Confining the equilibrium size of ³A₁ in two electrons on four charges 1/2 (regular tetrahedron)

Two electrons move in the continuum around fixed point charges: X(1), X(2), X(3) and X(4) form a regular tetrahedron of edge R. In atomic units Ĥ = h₁ + h₂ + 1/r₁₂ + C/R, with h = −∇²/2 − (1/2)/r_X(1) − (1/2)/r_X(2) − (1/2)/r_X(3) − (1/2)/r_X(4). Here C/R is the centres' exact repulsion, so C is 6·(1/4)/1 = 1.5. The point group is Td, with X(1) at (0.35, 0.35, 0.35)R, X(2) at (−0.35, −0.35, 0.35)R, X(3) at (0.35, −0.35, −0.35)R and X(4) at (−0.35, 0.35, −0.35)R. E(R) is the lowest level in ³A₁ (totally symmetric). Where is its minimum, with the shape held fixed?

Bounds are rounded outwards (lower ones down, upper ones up), and each chord's constant term comes from its rounded slope. Gaps and percentages come from the printed numbers, and the gaps are rounded up.

At each size, h is replaced by certified lower bounds on its levels, and 1/r₁₂ by the smaller (Q r₁₂ Q)⁻¹ on a set Q of orbital pairs. That is Bazley's lower bound on E, and it also gives a ρ below the next level. A normalized ψ of K correlated Gaussians gives the upper bound λ, with residual r = (Ĥ − λ)ψ. For a shift c that makes Ĥ + c positive, (Ĥ − E)(Ĥ − ρ)/(Ĥ + c) ≥ 0. This weighted form of Temple's inequality puts E within the gap μ(ρ + c)/(ρ − λ) of λ, for a certified μ ≥ ⟨r|(Ĥ + c)⁻¹|r⟩, rounded up far enough to cover the rounding of λ. An uncertified scan with a small basis locates the well and guides the choice of sizes. At R = 2.92, where ρ = −0.320 and c = 1.537:

K | λ | weighted gap
8 | −0.3210 | 0.000519·1.217/0.0010 ≤ 0.6317
16 | −0.3212 | 8.22×10⁻⁵·1.217/0.0012 ≤ 0.0834
32 | −0.32126 | 6.89×10⁻⁶·1.217/0.00126 ≤ 0.00666
64 | −0.321264 | 5.85×10⁻⁷·1.217/0.001264 ≤ 0.000564

The well's lowest upper bound is U = −0.321264, at R = 2.92. Other sizes, each with its own c, can do with fewer Gaussians where they lie well above that:

R | Bazley | ρ | K | λ | weighted gap | best lower bound L | seconds
1.2 | −0.0929 | −0.052 | 8 | −0.0917 | 0.000409·2.538/0.0397 ≤ 0.0262 | −0.0929 | 14
2.3 | −0.3111 | −0.285 | 8 | −0.31010 | 0.000548·1.453/0.02510 ≤ 0.03173 | −0.3111 | 12
2.75 | −0.3215 | −0.318 | 64 | −0.320639 | 6.71×10⁻⁷·1.267/0.002639 ≤ 0.000323 | −0.320962 | 50
2.92 | −0.3227 | −0.320 | 64 | −0.321264 | 5.85×10⁻⁷·1.217/0.001264 ≤ 0.000564 | −0.321828 | 55
3.1 | −0.3215 | −0.321 | 64 | −0.32072 | no bound | −0.3215 | 58
3.18 | −0.3209 | −0.320 | 64 | −0.32016 | 7.92×10⁻⁷·1.159/0.00016 ≤ 0.00574 | −0.3209 | 53
4 | −0.3100 | −0.310 | 32 | −0.3083 | no bound | −0.3100 | 17
8.5 | −0.2559 | −0.257 | 32 | −0.233 | no bound | −0.2559 | 16
18 | −0.2096 | −0.210 | 8 | −0.2037 | no bound | −0.2096 | 9.7

Scaling lengths by R turns R²Ĥ into a kinetic energy plus R times a fixed potential, so R²E is concave and lies above its chords. Between sizes a and b, R²(E − U) is therefore at least its own chord less |U|(R − a)(b − R). Give each size with L > U the reach w = R√((L − U)/|U|), rounded down. By Cauchy–Schwarz, E stays above U between two sizes whose reaches add up to more than the step between them:

R | L − U | w | w + next w, against the step
1.2 | 0.228364 | 1.01 | 1.419 > 1.1
2.3 | 0.010164 | 0.409 | 0.4933 > 0.45
2.75 | 0.000302 | 0.0843 | —
2.92 | −0.000564 | no reach | —
3.1 | −0.000236 | no reach | —
3.18 | 0.000364 | 0.107 | 0.855 > 0.82
4 | 0.011264 | 0.748 | 4.578 > 4.5
8.5 | 0.065364 | 3.83 | 14.43 > 9.5
18 | 0.111664 | 10.6 | —

For small R, uniting the centres and dropping the electrons' repulsion (1s 2s, charge 2) gives E ≥ −2.5 + 1.5/R, which is at least 0.00 up to R = 0.6. Its reach there is 0.6, and 1.61 > 0.6 joins it to R = 1.2. Over R ≤ 18, then, E is lowest between R = 2.75 and 3.18 (±7.3%), which proves a local minimum. The chords there, rounded down to R²E ≥ 2.696772 − 1.863290R, 2.862056 − 1.919894R and 2.934233 − 1.943177R, keep E above −0.32186, −0.32198 and −0.32151, so that minimum is in [−0.32198, −0.321264]. Reaching R = 18 from there costs at least 0.111664. The minimum is between 0.071264 and 0.07198 below separated centres with one 1s electron on a charge 1/2 and one 1s electron on another charge 1/2 (−1/8 − 1/8 = −0.25), a depth known to ±0.50%. Other ways of breaking up, or of changing shape, may lie lower. Bazley's bounds alone first exceed U at R = 2.3 and 3.18, going outwards.